15 strictly correlated electrons in a Gaussian cloud

In continuous three-dimensional space, 15 electrons have a density ρ ∝ exp(−r²). Pairs at distance d repel with w = exp(−d/2)/d. V is the least mean repulsion of any plan, a joint distribution of the 15 positions with density ρ.

Bounds on V are rounded outwards (lower ones down, upper ones up), and percentages come from the printed numbers unless stated otherwise.

A first bound uses only ∫r²ρ = 15·1.5 = 22.5. As Σ_{i<j} d² = 15Σ|r_i|² − |Σr_i|², the mean d² of the 105 pairs is at most (1/7)·22.5 ≈ 3.214, and since w is falling and convex in d², V is at least 105 times w at that d²: V ≥ 23.8.

Upper bounds. The mean number N(r) within r is 1, 2, … at r = 0.465, 0.603, 0.709, 0.801, 0.885, 0.967, 1.05, 1.13, 1.21, 1.30, 1.41, 1.52, 1.67, 1.89. Cut ρ into 1500 thin shells of equal weight, deal them into 100 equally likely configurations, optimize each one's angles and rotate it at random. Placing electrons at N(r) = t, 1 + t, 2 + t, … for 0 < t < 1 gives V ≤ 35.137, the zigzag t, 2 − t, 2 + t, 4 − t, 4 + t, … gives 35.059, and annealing the deal gives 35.032 (15 s).

Lower bounds. Suppose w ≥ g = u(r) + u(r′) + Σ_{l≤L} K_l(r, r′) P_l(cos θ) at all radii and mutual angles θ, where each kernel K_l is positive semidefinite. Summed over all pairs and self-pairs, its term is a sum of squared multipole moments, which average at least those of ρ (zero for l > 0). So V ≥ 14∫ρu + ½∬ρρK₀ − ½Σ∫ρK_l(r, r). A semidefinite program finds g in 20 radial splines, and interval arithmetic checks it everywhere, lowering it slightly where needed. Gaps to the best plan are relative to its repulsion:
L | unknowns | V ≥ | gap | time | g at r = r′ = 1.1
0 | 210 | 19.126 | 45% | 4 s | 0.151
1 | 420 | 30.998 | 12% | 10 s | 0.294 + 0.226 cos θ
2 | 630 | 33.725 | 3.7% | 11 s | 0.347 + 0.309 cos θ + 0.114 P₂
3 | 840 | 34.822 | 0.60% | 13 s | 0.384 + 0.379 cos θ + 0.195 P₂ + 0.071 P₃
4 | 1050 | 34.960 | 0.21% | 17 s | 0.399 + 0.406 cos θ + 0.232 P₂ + 0.099 P₃ + 0.025 P₄
6 | 1470 | no gain | 0.21% | 20 s | 0.399 + 0.407 cos θ + 0.233 P₂ + 0.100 P₃ + 0.026 P₄
Terms of g under 0.0005 in size are left out.

So 34.960 ≤ V ≤ 35.032. What follows is uncertified. In the best plan, multipole fluctuations account for 7% of the unrounded gap (l = 0), 3% (l = 1), 12% (l = 2), 7% (l = 3) and 8% (l = 4). The rest is any other l, w − g on the plan's pairs, and discretization.

The bound's derivative approximates the Kantorovich potential v = δV/δρ; a trap −v would balance the repulsion. The last three columns are averages over the best plan, for an electron at r and for the count within r:
r | N(r) | ρ | v − v(2.3) | outward force | distance to nearest neighbour | count's variance
0.26 | 0.19 | 2.5 | 6.61 | 2.2 | 0.81 | 0.2
0.39 | 0.61 | 2.3 | 6.27 | 3.1 | 0.80 | 0.2
0.62 | 2.15 | 1.8 | 5.44 | 4.2 | 0.85 | 0.5
0.77 | 3.65 | 1.5 | 4.80 | 4.5 | 0.88 | 1.1
0.9 | 5.18 | 1.2 | 4.22 | 4.5 | 0.88 | 1.1
1 | 6.41 | 0.99 | 3.78 | 4.4 | 0.92 | 1.2
1.2 | 8.84 | 0.64 | 2.93 | 4.0 | 1.0 | 0.7
1.3 | 9.95 | 0.50 | 2.54 | 3.8 | 1.1 | 1.0
1.4 | 10.95 | 0.38 | 2.17 | 3.5 | 1.1 | 1.1
1.6 | 12.55 | 0.21 | 1.53 | 2.9 | 1.2 | 1.1
2 | 14.31 | 0.049 | 0.535 | 2.0 | 1.5 | 0.3
2.3 | 14.79 | 0.014 | 0 | 1.5 | 1.8 | 0.2

How closely the rounded series for g follow w at r = r′ = 1.1 (rounded and not yet lowered, they can slightly exceed it):
θ | w | L = 1 | L = 2 | L = 4 | L = 6
15° | 3.017 | 0.512 | 0.748 | 1.097 | 1.100
30° | 1.321 | 0.490 | 0.686 | 0.928 | 0.930
45° | 0.780 | 0.454 | 0.594 | 0.716 | 0.717
60° | 0.524 | 0.407 | 0.487 | 0.522 | 0.522
75° | 0.382 | 0.352 | 0.381 | 0.381 | 0.380
90° | 0.295 | 0.294 | 0.290 | 0.292 | 0.292
105° | 0.239 | 0.236 | 0.221 | 0.239 | 0.239
120° | 0.202 | 0.181 | 0.178 | 0.203 | 0.203
150° | 0.163 | 0.098 | 0.151 | 0.161 | 0.160
180° | 0.151 | 0.068 | 0.152 | 0.151 | 0.151

Each program's dual is a relaxed pair distribution. In any plan 15 + 2⟨Σ_{i<j} P_l(cos θ)⟩ is a mean square, but these distributions need to keep it nonnegative only for l ≤ L:
l | L = 1 | L = 2 | L = 4 | L = 6 | plan
1 | 0.4 | 0.02 | 0.1 | 0.1 | 0.1
2 | −86 | 1.6 | 0.3 | 0.3 | 1.1
3 | 35 | −78 | 4 | 4 | 4
4 | 85 | 91 | 3.0 | 2.7 | 1.5
5 | −9 | 4 | 2.1 | 6 | 2.9
6 | −37 | 62 | 62 | 62 | 56